Temple's bound with a proved gap for a 12-site piece of the triangular lattice in the Hubbard model

The sites, with one orbital each, lie on a triangular grid:

 1   2       3   4
   5   6   7   8
 9  10      11  12

The 19 nearest-neighbour bonds are 1–2, 3–4, 5–6–7–8, 9–10, 11–12, 1–5, 2–5, 2–6, 3–7, 3–8, 4–8, 5–9, 5–10, 6–10, 7–11, 8–11 and 8–12. The Hamiltonian is H = −t Σ hᵢⱼ + U Σ nᵢ↑nᵢ↓, where hᵢⱼ = Σσ (c†ᵢσ cⱼσ + h.c.) hops along a bond. Here t = −1 and U = 0.5, so energies are in units of |t|.

With six electrons and total spin 0, this finite lattice model has 15,730 multiplets, with energies E₀ ≤ E₁ ≤ …. We bound E₀ from both sides, using only products of the Hamiltonian with vectors.

Bounds are rounded outwards: lower ones (including Temple's ρ) down, and upper ones (the mean energies) up. Differences and percentages come from the printed numbers.

Temple's inequality says that a state with mean energy m and variance σ² gives E₀ ≥ m − σ²/(ρ − m), provided that m < ρ ≤ E₁. It follows from ⟨(H − E₀)(H − ρ)⟩ ≥ 0. A Ritz value for E₁ is an upper bound, so it can't serve as ρ. But the repulsion is positive, so no level Eⱼ falls as U grows, and at U = 0 all are known. The one-electron levels are −2.2516, −1.6180, −1.5447, −1.4495, −1 (twice), −0.2804, 0.6180, 1 (twice), 3.0766 and 3.4495. Listing their occupations from the lowest up, the free singlets begin:

level | occupations | energy
E₀ | 222 | −10.8286
E₁ | 2211 | −10.7334
E₂ | 2121 | −10.6601
E₃ | 2202 | −10.6382
E₄ | 2112 | −10.5649
E₅ | 2022 | −10.4916
E₆–E₇ | 22101, 221001 | −10.2839
E₈–E₉ | 21201, 212001 | −10.2106

The free E₁ gives ρ = −10.734, but at U = 0.5 the best trial state has m = −10.385177, which is above it. So start from E₈ ≥ −10.211 and raise U in steps, with the start and the steps planned from the numerical low spectrum up to the final U. Eⱼ ≥ x means that at most j levels lie below x, so finding i of them in a window under x leaves at most j − i below the window, there and at all larger U. Residuals verify each value to 10⁻⁴ (0.8 s in all, without the planning).

U | known | eigenvalues found below that | conclusion
0.05 | E₈ ≥ −10.211 | −10.2410, −10.2410 | E₆ ≥ −10.242
0.25 | E₆ ≥ −10.242 | −10.2575 | E₅ ≥ −10.258
0.3 | E₅ ≥ −10.258 | −10.2716 | E₄ ≥ −10.272
0.4 | E₄ ≥ −10.272 | −10.2766 | E₃ ≥ −10.277
0.45 | E₃ ≥ −10.277 | −10.3054, −10.3243 | E₁ ≥ −10.325

So ρ = −10.325 is valid at U = 0.5, whereas such a chain from E₅ or E₆ is estimated to end near −10.59 or −10.41. The trial states are Lanczos vectors grown from the free ground singlet, which has Σ⟨nᵢ↑nᵢ↓⟩ = 4×0.0263 + 4×0.0180 + 2×0.3412 + 2×0.1041 = 1.0678, and so m ≈ −10.8286 + 0.5×1.0678. The tridiagonal matrix begins with −10.29, −4.78, −3.92, −4.56, 1.33 on its diagonal and 0.39, 2.90, 3.39, 4.24 beside it. Lehmann's bound is Temple's for the vector of the same Krylov space that makes it highest. Widths are shares of the 0.0912 that m gains in all.

Lanczos steps | m ≥ E₀ | σ² | ρ − m | Temple | width | Lehmann | width
0 | −10.294 | 0.151 | −0.031 | no bound | – | no bound | –
1 | −10.321 | 0.0411 | −0.004 | no bound | – | no bound | –
2 | −10.33004 | 0.0195 | 0.00504 | −14.2 | 4243% | −13.24 | 3191%
3 | −10.33569 | 0.0293 | 0.01069 | −13.08 | 3009% | −11.44 | 1211%
4 | −10.34019 | 0.0251 | 0.01519 | −12.00 | 1820% | −10.91 | 625%
6 | −10.3513 | 0.0433 | 0.0263 | −12.00 | 1808% | −10.62 | 295%
8 | −10.3645 | 0.0390 | 0.0395 | −11.36 | 1092% | −10.52 | 171%
10 | −10.373 | 0.0205 | 0.048 | −10.81 | 479% | −10.451 | 86%
12 | −10.3778 | 0.0111 | 0.0528 | −10.59 | 233% | −10.421 | 47%
15 | −10.3811 | 0.00623 | 0.0561 | −10.50 | 130% | −10.400 | 21%
20 | −10.3845 | 0.00124 | 0.0595 | −10.406 | 24% | −10.3896 | 5.6%
25 | −10.38501 | 0.000212 | 0.06001 | −10.3886 | 3.9% | −10.38585 | 0.92%
30 | −10.38514 | 0.000088 | 0.06014 | −10.3867 | 1.7% | −10.38540 | 0.29%
40 | −10.385177 | 0.000000075 | 0.060177 | −10.385179 | 0.0022% | −10.385178 | 0.0011%

Taking E₀ ≈ −10.385177, after 15 steps the upper bound is off by 0.0041 and Temple's by 0.11. The inequality allows the admixed states to sit at ρ, 0.0602 above E₀, while their typical excitation energy σ²/(m − E₀) is 0.00623/0.0041 ≈ 1.5. The numerical E₁ ≈ −10.283 in place of ρ would narrow Temple's last bracket by a factor of 1.70. Temple's last bound is −10.385179, and Lehmann's best gives −10.385178 ≤ E₀ ≤ −10.385177. This singlet is nondegenerate, with the next at least 0.060177 higher.